Beyond T2 with three-electron density matrices: H₂PSi⁻, (10e, 8o)

The model geometry is planar C2v, with these bond lengths in Å: Si–P 2.08; each P–H 1.46. Angle: H1–P–H2 94°. H is the Coulomb Hamiltonian of 10 electrons in the 8 natural orbitals of a ¹A₁ CASSCF/cc-pVDZ solution, with 11 inner orbitals (7 a₁, 2 b₁, 2 b₂) kept full. This finite model is defined by its integrals in double precision, and its lower bounds say nothing about the continuum.

Orbitals (C2v labels; main atomic weights):
1 (b₂): in-plane π(Si–P); Si 3p 56%, P 3p 37%
2 (a₁): σ(P–H); H 1s 41%, P 3p 36%
3 (b₁): π(Si–P); P 3p 79%, Si 3p 20%
4 (b₂): σ(P–H); H 1s 58%, Si 3p 26%
5 (a₁): on Si; Si 3s 62%, Si 3p 28%
6 (b₁): π*(Si–P); Si 3p 79%, P 3p 19%
7 (b₂): mixed; P 3p 49%, H 1s 34%
8 (a₁): σ*(P–H); H 1s 51%, P 3s 24%

The determinant Φ with occupations |22222000⟩ lies at −630.7417 hartree. E is H's lowest singlet eigenvalue, in millihartree (mEh) from there, and −E will be called the correlation energy. How much of the gap that the two-electron conditions leave do the four three-electron conditions close, and which of them matter?

Energy bounds are rounded outwards (lower ones down, upper ones up). The gaps and percentages that follow come from the printed numbers, except the last sentence's shares, which are rounded to add up to 100%.

⟨H⟩ is linear in the one- and two-electron density matrices (the moments), so its minimum under conditions that every state obeys is a lower bound, here certified in interval arithmetic. The minimizing moments are called the optimum. With annihilators a, occupations n = a†a and their total N, ⟨B†B⟩ ≥ 0 for any linear combination B of monomials aa (D), a†a† (Q) or a†a (G). For aaa (T1) or a†aa (T2), the three-electron terms cancel in ⟨B†B + BB†⟩ ≥ 0. The moments are spin-invariant, and obey the sum rules ⟨X(N − 10)⟩ = ⟨XS_z⟩ = 0 for X = 1 or a†a.

Full CI (326 ¹A₁ functions) gives a state Ψ with the leading weights |22222000⟩ 0.939, |22220200⟩ 0.014, |12122110⟩ 0.0080, |21212011⟩ 0.0068, |22022200⟩ 0.0061, |22202002⟩ 0.0048. Ψ proves E ≤ −52.2228 and is numerically exact, so a lower bound's gap to that is its own slack. With two-electron moments alone:
conditions | E ≥ | gap | gap over −E | seconds
DQG | −61.79 | 9.5672 | 18% | 0.2
DQG+T1 | −57.24 | 5.0172 | 9.6% | 0.3
DQG+T1+T2 | −52.434 | 0.2112 | 0.40% | 2.0

T1 and T2 each ask only that a sum of two squares be positive. With three-electron moments as further unknowns, each square can be held positive alone: ⟨B†B⟩ ≥ 0 for B of type aaa (D3) and a†a†a† (Q3), which add up to T1, and a†aa (E3) and a†a†a (F3), which add up to T2. The sum rules, now also with X = a†a†aa, tie the 120 electron triples to the 45 pairs. The unknowns grow from 337 to 4,431, and the new conditions are matrices of these sizes, by spatial symmetry.
operators | a₁ | a₂ | b₁ | b₂
D3, Q3, spin 1/2 | 47 | 36 | 38 | 47
D3, Q3, spin 3/2 | 13 | 18 | 12 | 13
E3, F3, spin 1/2 | 144 | 108 | 116 | 144
E3, F3, spin 3/2 | 60 | 54 | 50 | 60

Each line below adds some of them to DQG+T1+T2. An eigenvalue is the least value of a condition's mean square over B with coefficients of norm 1, and the last column has those below −10⁻⁵ of the conditions left out, at the optimum found. That optimum is uncertified. Its three-electron moments do not enter ⟨H⟩ and need not be unique, so one violated inequality can sometimes be mended at no cost, even where the whole condition cannot.
added | E ≥ | gap over −E | share of the DQG+T1+T2 gap closed | seconds | eigenvalues
D3 and Q3 | −52.432 | 0.40% | 0.9% | 58 | E3 −0.0019, F3 −0.0025
E3 | −52.4017 | 0.34% | 15% | 59 | Q3 −0.0018, F3 −0.0029
F3 | −52.2772 | 0.10% | 74% | 65 | D3 −0.00016, Q3 −0.00002, E3 −0.00046
E3 and F3 | −52.2468 | 0.046% | 89% | 70 | Q3 −0.00001
all four | −52.2437 | 0.040% | 90% | 74 | –

With D3 and Q3, the optimum violates F3, for example on orbitals 1 [in-plane π(Si–P)], 3 [π(Si–P)], 4 [σ(P–H)] and 6 [π*(Si–P)]. Take B₁ = a†₄↑a†₆↑a₆↓ and B₂ = a†₁↑a†₃↑a₆↓.
rounded mean of | Ψ | optimum
B₁†B₁ = (1−n₄↑)(1−n₆↑)n₆↓ = n₆↓ − n₄↑n₆↓ − n₆↑n₆↓ + n₄↑n₆↑n₆↓ | 0.0008 | 0.0008
B₂†B₂ = (1−n₁↑)(1−n₃↑)n₆↓ | 0.0003 | 0.0001
B₁†B₂ = n₆↓a†₁↑a†₃↑a₆↑a₄↑ | 0.0004 | 0.0010
In the last column the cross term's size exceeds the Cauchy–Schwarz limit √(0.0008×0.0001) = 0.0003. For B = B₁ − B₂, ⟨B†B⟩ = 0.0008 + 0.0001 − 2×0.0010 = −0.0011, against 0.0003 in Ψ. T2 lets this pass, because the optimum's ⟨BB†⟩ is about 0.97, which makes up for it. Imposing this 2×2 block alone gains next to nothing.

With E3, the optimum violates F3, for example on orbitals 2 [σ(P–H)], 3 [π(Si–P)], 4 [σ(P–H)] and 5 [on Si]. Take B₁ = a†₃↑a†₅↑a₄↓ and B₂ = a†₂↑a†₄↑a₃↓.
rounded mean of | Ψ | optimum
B₁†B₁ = (1−n₃↑)n₄↓(1−n₅↑) = n₄↓ − n₃↑n₄↓ − n₄↓n₅↑ + n₃↑n₄↓n₅↑ | 0.0003 | 0.0004
B₂†B₂ = (1−n₂↑)n₃↓(1−n₄↑) | 0.0001 | −0.0001
B₁†B₂ = a†₄↓a₅↑a₃↑a†₂↑a†₄↑a₃↓ = −a†₂↑a†₄↑a†₄↓a₅↑a₃↓a₃↑ | 0.0000 | −0.0010
The last column's −0.0001 for B₂ is already impossible, and the cross term makes it worse. For B = B₁ + B₂, ⟨B†B⟩ = 0.0004 − 0.0001 − 2×0.0010 = −0.0017, against 0.0004 in Ψ. T2 lets this pass, because the optimum's ⟨BB†⟩ is about 0.028, which makes up for it. Imposing this 2×2 block alone gains next to nothing.

The optima can be compared with Ψ. In this selection, n with no arrow counts both spins, and S is an orbital's spin.
rounded mean of | Ψ | all four | DQG+T1+T2 | DQG
n₁ | 1.984 | 1.984 | 1.983 | 1.972
n₂ | 1.983 | 1.983 | 1.983 | 1.978
n₃ | 1.972 | 1.972 | 1.971 | 1.961
n₄ | 1.970 | 1.970 | 1.970 | 1.961
n₅ | 1.965 | 1.965 | 1.965 | 1.962
n₆ | 0.060 | 0.060 | 0.061 | 0.091
n₇ | 0.035 | 0.035 | 0.035 | 0.039
n₈ | 0.031 | 0.031 | 0.032 | 0.036
a†₆↑a†₆↓a₅↓a₅↑ | −0.119 | −0.119 | −0.119 | −0.124
a†₆↑a†₆↓a₃↓a₃↑ | −0.078 | −0.078 | −0.078 | −0.083
a†₈↑a†₈↓a₄↓a₄↑ | −0.070 | −0.070 | −0.070 | −0.089
S₃·S₆ | −0.009 | −0.009 | −0.009 | −0.013
S₇·S₈ | −0.007 | −0.007 | −0.007 | −0.002

So −52.2437 ≤ E ≤ −52.2228. The three-electron conditions divide the gap by about 0.2112/0.0209 = 10, for 37 times the run time. What is left is the sum of the certificate's squares in Ψ. In the one found, before rounding, F3 holds 59%, E3 holds 35% and Q3 holds 6%.